Four estimates tested against bounds for Rydberg atoms with blockade on a star with six arms

The bonds ⟨ij⟩ are 1–2, 1–3, 1–4, 1–5, 1–6, 1–7. Each atom is 0 or 1 (excited, at energy δ), and bonded atoms are never both excited. Each allowed flip has amplitude −g. On which side of the lowest eigenvalue E₀ do the usual estimates from three moments of a state φ fall?
  (a) g = 3; δ = 2 on site 1 and −4 elsewhere; φ is built from a configuration of lowest energy
  (b) g = 1; δ = −2; φ is built from a configuration of lowest energy

Bounds are rounded outwards (lower ones down, upper ones up), while estimates and Ritz values are rounded to the nearest. Percentages come from the rounded numbers as printed.

(a) No off-diagonal element is positive, so by Perron–Frobenius some ground state is nonnegative and has every symmetry. Up to the site permutations (2 3 4 5 6 7) and (2 3), the amplitudes (with their weights) are ψ₁ on 0000000 (1), ψ₂ on 1000000 (1), ψ₃ on 0100000 (6), ψ₄ on 0110000 (15), ψ₅ on 0111000 (20), ψ₆ on 0111100 (15), ψ₇ on 0111110 (6), ψ₈ on 0111111 (1). The weight w counts the configurations that share an amplitude. H is symmetric for the squared norm Σ wψ², and ⟨H⟩ = Σ wψ(Hψ)/Σ wψ². On the amplitudes, H acts as
  (Hψ)₁ = −3ψ₂ − 18ψ₃
  (Hψ)₂ = −3ψ₁ + 2ψ₂
  (Hψ)₃ = −3ψ₁ − 4ψ₃ − 15ψ₄
  (Hψ)₄ = −6ψ₃ − 8ψ₄ − 12ψ₅
  (Hψ)₅ = −9ψ₄ − 12ψ₅ − 9ψ₆
  (Hψ)₆ = −12ψ₅ − 16ψ₆ − 6ψ₇
  (Hψ)₇ = −15ψ₆ − 20ψ₇ − 3ψ₈
  (Hψ)₈ = −18ψ₇ − 24ψ₈

φ = (0, 0, 0, 0, 0, 0, 0, 1) has Hφ = (0, 0, 0, 0, 0, 0, −3, −24) and H²φ = (0, 0, 0, 0, 0, 18, 132, 630). Its means of H, H² and H³ are −24, 630, −17496, so its energy is η = −24, with variance σ² = 54 and third central moment κ = 216. In the span of φ and Hφ, the Ritz values are η + y ± √(y² + σ²) with y = κ/(2σ²), here −22 ± √(4 + 54) ≈ −29.616, −14.384, and φ's squared overlap with the lower state is p = [1 + y/√(y² + σ²)]/2 ≈ 0.631.

For any positive ψ, the lowest level is a weighted average of the entry-by-entry ratios Hψ/ψ, as the overlap of ψ with that nonnegative ground state shows. So the least ratio is a lower bound (Barta), while ⟨H⟩ is an upper bound. ψ = (2, 1, 3, 5, 9, 16, 29, 53) gives Hψ = (−57, −4, −93, −166, −297, −538, −979, −1794), with ratios of about −28.5, −4, −31, −33.2, −33, −33.625, −33.76, −33.85. The least gives E₀ ≥ −1794/53 ≥ −33.8491, and ⟨H⟩ = (−114 − 4 − 1674 − 12450 − 53460 − 129120 − 170346 − 95082)/(4 + 1 + 54 + 375 + 1620 + 3840 + 5046 + 2809) ≤ −33.6206.

Hence −33.8491 ≤ E₀ ≤ −33.6206, a gap of 2.4% of the trial energy's depth below the best unsymmetrized configuration (at −24). Numerically (uncertified) E₀ ≈ −33.6333, so the lower bound has 94% of the slack.

Set against that enclosure, the estimates from φ (with the Ritz values and p unrounded) are
  Weinstein, η − σ: −31.348, above E₀
  Temple, η − σ²/(β − η) with the upper Ritz value for β: −29.616, above E₀
  Davidson, which multiplies the lower Ritz value's gain on η by 2 − p: −31.686, above E₀
  connected moments, η − σ⁴/κ: −37.500, below E₀
Temple's formula has returned the lower Ritz value, an upper bound: it needs a β that is at most the second level. Weinstein's interval η ± σ always holds some level, but here not the lowest.

(b) Now
  (Hψ)₁ = −ψ₂ − 6ψ₃
  (Hψ)₂ = −ψ₁ − 2ψ₂
  (Hψ)₃ = −ψ₁ − 2ψ₃ − 5ψ₄
  (Hψ)₄ = −2ψ₃ − 4ψ₄ − 4ψ₅
  (Hψ)₅ = −3ψ₄ − 6ψ₅ − 3ψ₆
  (Hψ)₆ = −4ψ₅ − 8ψ₆ − 2ψ₇
  (Hψ)₇ = −5ψ₆ − 10ψ₇ − ψ₈
  (Hψ)₈ = −6ψ₇ − 12ψ₈

φ = (0, 0, 0, 0, 0, 0, 0, 1) has Hφ = (0, 0, 0, 0, 0, 0, −1, −12) and H²φ = (0, 0, 0, 0, 0, 2, 22, 150). Its means of H, H² and H³ are −12, 150, −1932, so η = −12, with σ² = 6 and κ = 12. The Ritz values are −11 ± √(1 + 6) ≈ −13.646, −8.354, and p ≈ 0.689.

ψ = (1, 1, 1, 2, 4, 9, 21, 50) gives Hψ = (−7, −3, −13, −26, −57, −130, −305, −726), with ratios of about −7, −3, −13, −13, −14.25, −14.44, −14.52, −14.52. The least gives E₀ ≥ −305/21 ≥ −14.5239, and ⟨H⟩ = (−7 − 3 − 78 − 780 − 4560 − 17550 − 38430 − 36300)/(1 + 1 + 6 + 60 + 320 + 1215 + 2646 + 2500) ≤ −14.4774.

Hence −14.5239 ≤ E₀ ≤ −14.4774, a gap of 1.9% of the trial energy's depth below the best unsymmetrized configuration (at −12). Numerically E₀ ≈ −14.4853, so the lower bound has 83% of the slack.

Set against that enclosure, the estimates from φ (with the Ritz values and p unrounded) are
  Weinstein: −14.449, above E₀
  Temple: −13.646, above E₀
  Davidson: −14.158, above E₀
  connected moments: −15.000, below E₀